LiH³⁺ at a bond length of 1.5, lowest π state: a lower bound from the local energy of a combination of Slater functions

An electron moves around these fixed nuclei, with positions (x, y, z) in bohr:
  1: charge 3 at (0, 0, −0.05)
  2: charge 1 at (0, 0, 1.45)
E is the lowest level that is odd in x. In atomic units, without the constant repulsion between the nuclei, H = −∇²/2 + V, where V is the sum over the nuclei of −(charge)/(distance from the nucleus). The lowest such state is χ = x times a positive function, as it has no nodes beyond those that its symmetry forces. Since ∇²χ = 0, ∇²(χf) = χΔf, where Δf = ∇²f + 2∇χ·∇f/χ.
A variational calculation with many Gaussians gives E ≈ −1.6646 (computed). The task is to prove a lower bound without a basis set.

Terms that are alike share a coefficient, and are written as sums:
  Σ is over all the nuclei
  Σ_A is over nucleus 1
  Σ_B is over nucleus 2
  Σ_K is over the pair (1, 2), 1.5 apart
Inside a sum, a is the electron's distance from the first nucleus and b from the second. So |∇a| = 1 and Δa = 4/a, and c = ∇a·∇b is the cosine of the angle between the directions to the two nuclei. Also r² = x² + y² + z².

For a positive function P, which may have cusps but no kink across a surface, the local energy of φ = χP is
  W = Hφ/φ = V − ΔP/(2P).
For any state ψ of this symmetry, integration by parts gives ⟨ψ|H − W|ψ⟩ = ∫|∇ψ − ψ∇φ/φ|²/2 ≥ 0, so E ≥ inf W (Barta's inequality). If P is a linear combination of fixed functions, W ≥ a given bound is one linear constraint on the coefficients for each point, so the best bound comes from linear programs, and needs no integrals. Only a few constraints are active. Adding a multiple of f to P changes W at the rate ((V − W)f − Δf/2)/P. The sum of these rates, weighted by the active constraints' Lagrange multipliers, is the rate at which the best bound starts to change, so it gives the coefficient's sign. The exception is an f that outgrows P far away, as a negative coefficient would then make P negative. Limits are for ε → 0⁺. Where W diverges, the constraint is that its leading coefficient is not negative, and the rates are those of that coefficient. The rates use the printed coefficients. Multipliers and optimized values are only computed. The multipliers add up to 1, apart from those where W diverges, and negligible ones are left out. “Proved” means that P > 0 and W ≥ the bound were verified for all configurations by interval arithmetic on boxes, with 1/r as a coordinate far away, and with each pole bounded through its coefficient. Proved bounds are rounded down, and the gaps and their percentages come from the bounds and E as printed.

Far away, W tends to −k²/2 if P falls off as exp(−kr), so the bound can only approach E if k ≤ √(−2E) ≈ 1.82. Start with equal orbitals on all the nuclei, P = Σ(exp(−1.7a)). At a nucleus, W has a pole with coefficient 3.4/P minus the charge. For one nucleus of each kind:
  nucleus 1: P ≈ 1.078, coefficient 0.154
  nucleus 2: P ≈ 1.078, coefficient 2.154
No pole is negative, and E ≥ −2.67 is proved, which leaves a gap of 1.0 to the computed E. W is lowest at (0, 0, 0.4), 0.45 from nucleus 1, which is constraint (1).

Each new term comes from a scan of simple ones, with exponents and constants sized from the variational calculation. Every candidate in turn is added, with all the coefficients roughly optimized, and is set aside if that fails or makes them very large. One of the rest is picked by how close its bound comes to the computed E, with a penalty for a long formula. The other candidates shown are sampled afterwards, favouring those that gain, but leaving out any that beat it or nearly tie. Pairs of the candidates shown are tried too, though some may be skipped. A pair is kept only if it looks clearly better than those tried that include the term picked and have no tiny coefficient. The search also tries dropping a term that it added earlier. These tries are reported only when they are adopted.

Round 1. About 50 candidates are tried for a term βf, including these:
  f = Σ_B(a exp(−3a)), Δf = Σ_B((4/a − 18 + 9a) exp(−3a)).
  f = Σ_A(a² exp(−1.7a)), Δf = Σ_A((10 − 13.6a + 2.89a²) exp(−1.7a)). It outgrows P far away, so β ≥ 0.
  f = Σ_K(exp(−1.7a − 0.85b)), Δf = Σ_K((−6.8/a − 3.4/b + 0.7225(5 + 4c)) exp(−1.7a − 0.85b)).
  f = Σ_K(b² exp(−1.7a)), Δf = Σ_K((10 − 6.8b²/a + 2.89b² − 6.8bc) exp(−1.7a)). It outgrows P far away, so β ≥ 0.
  f = Σ_K((b² − a²) exp(−3b)), Δf = Σ_K((12a²/b − 24b − 9a² + 12ac + 9b²) exp(−3b)).
One more from the sample is left out, because its weighted sum of rates is unreliable.
With all the coefficients optimized again:
  f | rate at (1) | best β | bound
  Σ_B(a exp(−3a)) | −0.19 | −1.4 | −2.53
  Σ_A(a² exp(−1.7a)) | −2.4 | no gain (meaning under about 1% of what is left to gain)
  Σ_K(exp(−1.7a − 0.85b)) | 1.2 | 1.9 | −1.92
  Σ_K(b² exp(−1.7a)) | −5.4 | no gain
  Σ_K((b² − a²) exp(−3b)) | 0.38 | 0.20 | −2.58
Keep Σ_K(exp(−1.7a − 0.85b)), so that P = Σ(exp(−1.7a)) + β Σ_K(exp(−1.7a − 0.85b)).
With β = 2, E ≥ −1.92 is proved, which leaves a gap of 0.26.
At the optimum, the active constraint is:
  (1) (1.3, 0, 0.2), 1.3 from nucleus 1: multiplier 1

Round 2. About 50 candidates are tried for a term γf, including these:
  f = Σ_K(a exp(−1.7b)), Δf = Σ_K((4/a − 6.8a/b + 2.89a − 3.4c) exp(−1.7b)). It outgrows P far away, so γ ≥ 0.
  f = Σ_K((a − b) exp(−1.7a)), Δf = Σ_K((4/a − 6.8(a − b)/a − 4/b + 3.4(c − 1) + 2.89(a − b)) exp(−1.7a)).
  f = Σ_K(exp(−0.85a − 0.85b)), Δf = Σ_K((−3.4/a − 3.4/b + 1.445(1 + c)) exp(−0.85a − 0.85b)).
  f = Σ_B(a exp(−3a)).
With all the coefficients optimized again:
  f | rate at (1) | best γ | bound
  Σ_K(a exp(−1.7b)) | −0.27 | no gain
  Σ_K((a − b) exp(−1.7a)) | 0.11 | 0.066 | −1.912
  Σ_K(exp(−0.85a − 0.85b)) | 0.065 | 0.35 | −1.905
  Σ_B(a exp(−3a)) | −0.042 | −2.1 | −1.814
Keep Σ_B(a exp(−3a)), so that P = Σ(exp(−1.7a)) + β Σ_K(exp(−1.7a − 0.85b)) + γ Σ_B(a exp(−3a)).
With γ = −2.1 and β = 1.6, E ≥ −1.816 is proved, which leaves a gap of 0.15.
At the optimum, the active constraints are:
  (1) (1.3, 0, 0.2), 1.3 from nucleus 1: multiplier 0.84
  (2) (0.9, 0, 1.04), 0.99 from nucleus 2: multiplier 0.16

Round 3. So far k = 1.7. Try other values in P = Σ(exp(−ka)) + β Σ_K(exp(−ka − 0.5kb)) + γ Σ_B(a exp(−3a)), optimizing the coefficients for each:
  k = 1.3: no bound
  k = 1.4: no bound
  k = 1.5: set aside (meaning that the optimization failed, or made a coefficient far larger)
  k = 1.7: −1.814
  k = 1.8: −1.857
So k stays at 1.7.

Round 4. About 45 candidates are tried for a term δf, including these:
  f = Σ_K(b² exp(−1.7a)). It outgrows P far away, so δ ≥ 0.
  f = Σ_K(exp(−1.36a − 0.34b)), Δf = Σ_K((−5.44/a − 1.36/b + 0.1156(17 + 8c)) exp(−1.36a − 0.34b)).
  f = exp(−3√(5 + r²)), Δf = (9r²/(5 + r²) + 3r²/((5 + r²)√(5 + r²)) − 15/√(5 + r²)) exp(−3√(5 + r²)).
  f = Σ_A(exp(−1.7a)), Δf = Σ_A((2.89 − 6.8/a) exp(−1.7a)).
  f = z² exp(−1.7√(2 + r²))/(2 + r²), Δf = (2/(2 + r²) − 15.3z²/((2 + r²)√(2 + r²)) − 18z²/(2 + r²)² + 2.89r²z²/(2 + r²)² + 8.5r²z²/((2 + r²)²√(2 + r²)) + 8r²z²/(2 + r²)³) exp(−1.7√(2 + r²)).
With all the coefficients optimized again:
  f | rates at (1), (2) | weighted sum | best δ | bound
  Σ_K(b² exp(−1.7a)) | −0.67, −1.7 | −0.83 | no gain
  Σ_K(exp(−1.36a − 0.34b)) | 0.091, 0.086 | 0.090 | 1.2 | −1.753
  exp(−3√(5 + r²)) | 0.0014, 0.00024 | 0.0012 | 62 | −1.757
  Σ_A(exp(−1.7a)) | 0.071, −0.14 | 0.037 | 0.53 | −1.805
  z² exp(−1.7√(2 + r²))/(2 + r²) | −0.051, 0.071 | −0.031 | −0.26 | −1.806
Keep Σ_K(exp(−1.36a − 0.34b)), so that P = Σ(exp(−1.7a)) + β Σ_K(exp(−1.7a − 0.85b)) + γ Σ_B(a exp(−3a)) + δ Σ_K(exp(−1.36a − 0.34b)).
With δ = 1.2, γ = −1.9 and β = 1.06, E ≥ −1.755 is proved, which leaves a gap of 0.090.
At the optimum, the active constraints are:
  (1) (1, 0, −0.1), 1.0 from nucleus 1: multiplier 0.52
  (2) (0, 0, −0.7), 0.65 from nucleus 1: multiplier 0.25
  (3) (0.87, 0, 0.91), 1.0 from nucleus 2: multiplier 0.23

Round 5. About 45 candidates are tried for a term ηf, including these:
  f = Σ_K(b² exp(−1.7a)). It outgrows P far away, so η ≥ 0.
  f = Σ_K((a − b) exp(−1.7a)).
  f = Σ_B(a exp(−6a)), Δf = Σ_B((4/a − 36 + 36a) exp(−6a)).
  f = Σ_A(a exp(−3a)), Δf = Σ_A((4/a − 18 + 9a) exp(−3a)).
  f = Σ_K(a exp(−1.7b)). It outgrows P far away, so η ≥ 0.
  f = Σ_K(b exp(−1.7a)), Δf = Σ_K((4/b − 6.8b/a + 2.89b − 3.4c) exp(−1.7a)). It outgrows P far away, so η ≥ 0.
With all the coefficients optimized again:
  f | rates at (1), (2), (3) | weighted sum | best η | bound
  Σ_K(b² exp(−1.7a)) | −0.343, 2.27, −1.35 | 0.079 | no gain
  Σ_K((a − b) exp(−1.7a)) | −0.15, −1.5, 0.48 | −0.34 | −2.2 | −1.696
  Σ_B(a exp(−6a)) | −0.00073, −0.00011, −0.022 | −0.0055 | −2.1 | −1.745
  Σ_A(a exp(−3a)) | 0.084, 0.18, −0.019 | 0.084 | 0.095 | −1.747
  Σ_K(a exp(−1.7b)) | −0.25, −0.14, −0.36 | −0.25 | no gain
  Σ_K(b exp(−1.7a)) | 0.092, 0.90, −0.57 | 0.14 | 0.38 | −1.738
Keep Σ_K((a − b) exp(−1.7a)), so that P = Σ(exp(−1.7a)) + β Σ_K(exp(−1.7a − 0.85b)) + γ Σ_B(a exp(−3a)) + δ Σ_K(exp(−1.36a − 0.34b)) + η Σ_K((a − b) exp(−1.7a)).
With η = −2, δ = 26.4, γ = 0.5 and β = 2, E ≥ −1.697 is proved, which leaves a gap of 0.032.
At the optimum, the active constraints are:
  (1) (1.2, 0, 1), 1.3 from nucleus 2: multiplier 0.61
  (2) (0.7, 0, −0.3), 0.74 from nucleus 1: multiplier 0.39
  (3) (ε, 0, 1.45), on nucleus 2: the coefficient of 1/ε in W, multiplier 0.0025

Round 6. The term Σ_B(a exp(−3a)) now adds little, as the others alone can reach −1.697.
Drop it, so that P = Σ(exp(−1.7a)) + β Σ_K(exp(−1.7a − 0.85b)) + δ Σ_K(exp(−1.36a − 0.34b)) + η Σ_K((a − b) exp(−1.7a)).
With η = −1.7, δ = 23 and β = 1.5, E ≥ −1.698 is proved, which leaves a gap of 0.033.
At the optimum, the active constraints are:
  (1) (1.1, 0, 1), 1.2 from nucleus 2: multiplier 0.61
  (2) (0.7, 0, −0.3), 0.74 from nucleus 1: multiplier 0.39

Round 7. About 45 candidates are tried for a term γf, including these:
  f = z² exp(−1.7√(2 + r²))/(2 + r²).
  f = z exp(−3√(5 + r²)), Δf = (9r²z/(5 + r²) + 3r²z/((5 + r²)√(5 + r²)) − 21z/√(5 + r²)) exp(−3√(5 + r²)).
  f = Σ_K(a² exp(−1.7b)), Δf = Σ_K((10 − 6.8a²/b + 2.89a² − 6.8ac) exp(−1.7b)). It outgrows P far away, so γ ≥ 0.
  f = Σ_K(b² exp(−1.7a)). It outgrows P far away, so γ ≥ 0.
  f = Σ_K(exp(−3a − 3b)), Δf = Σ_K((−12/a − 12/b + 18 + 18c) exp(−3a − 3b)).
  f = Σ_K(ab exp(−1.5a − 1.5b)), Δf = Σ_K((4a/b + 4b/a − 9a − 9b + 2c + 4.5ab − 3ac − 3bc + 4.5abc) exp(−1.5a − 1.5b)).
One more from the sample is left out, because its weighted sum of rates is unreliable.
With all the coefficients optimized again:
  f | rates at (1), (2) | weighted sum | best γ | bound
  z² exp(−1.7√(2 + r²))/(2 + r²) | 0.0047, −0.0030 | 0.0017 | 0.67 | −1.696
  z exp(−3√(5 + r²)) | 0.00018, −0.000049 | 0.000091 | 140 | −1.691
  Σ_K(a² exp(−1.7b)) | −0.14, −0.036 | −0.099 | no gain
  Σ_K(b² exp(−1.7a)) | −0.13, 0.0087 | −0.076 | no gain
  Σ_K(exp(−3a − 3b)) | −0.00066, −0.00046 | −0.00058 | −8.2 | −1.693
  Σ_K(ab exp(−1.5a − 1.5b)) | 0.013, −0.0049 | 0.0060 | 3.0 | −1.688
Keep Σ_K(ab exp(−1.5a − 1.5b)), so that P = Σ(exp(−1.7a)) + β Σ_K(exp(−1.7a − 0.85b)) + δ Σ_K(exp(−1.36a − 0.34b)) + η Σ_K((a − b) exp(−1.7a)) + γ Σ_K(ab exp(−1.5a − 1.5b)).
With γ = 3, η = −2.9, δ = 32 and β = 4, E ≥ −1.689 is proved, which leaves a gap of 0.024.
At the optimum, the active constraints are:
  (1) (1, 0, 0), 1.0 from nucleus 1: multiplier 0.996
  (2) (0, 0, 1.3), 0.15 from nucleus 2: multiplier 0.004

Round 8. About 45 candidates are tried for a term ζf, including these:
  f = Σ_B(a exp(−1.7a)), Δf = Σ_B((4/a − 10.2 + 2.89a) exp(−1.7a)). It outgrows P far away, so ζ ≥ 0.
  f = exp(−3√(2 + r²)), Δf = (9r²/(2 + r²) + 3r²/((2 + r²)√(2 + r²)) − 15/√(2 + r²)) exp(−3√(2 + r²)).
  f = Σ_K(exp(−0.85a − 0.85b)).
  f = Σ_K(b² exp(−1.7a)). It outgrows P far away, so ζ ≥ 0.
With all the coefficients optimized again:
  f | rates at (1), (2) | weighted sum | best ζ | bound
  Σ_B(a exp(−1.7a)) | −0.018, −1.3 | −0.023 | no gain
  exp(−3√(2 + r²)) | 0.00068, −0.0031 | 0.00066 | 12 | −1.6820
  Σ_K(exp(−0.85a − 0.85b)) | −0.0056, 0.26 | −0.0045 | −1.7 | −1.6830
  Σ_K(b² exp(−1.7a)) | −0.055, −0.098 | −0.055 | no gain
Keep exp(−3√(2 + r²)), so that P = Σ(exp(−1.7a)) + β Σ_K(exp(−1.7a − 0.85b)) + δ Σ_K(exp(−1.36a − 0.34b)) + η Σ_K((a − b) exp(−1.7a)) + γ Σ_K(ab exp(−1.5a − 1.5b)) + ζ exp(−3√(2 + r²)).
With ζ = 12, γ = 3.5, η = −2.4, δ = 26 and β = 3.3, E ≥ −1.6822 is proved, which leaves a gap of 0.018.

In all, P = Σ(exp(−1.7a)) + 3.3 Σ_K(exp(−1.7a − 0.85b)) + 26 Σ_K(exp(−1.36a − 0.34b)) − 2.4 Σ_K((a − b) exp(−1.7a)) + 3.5 Σ_K(ab exp(−1.5a − 1.5b)) + 12 exp(−3√(2 + r²))
gives E ≥ −1.6822. The gap is 1.1% of the binding energy, −E.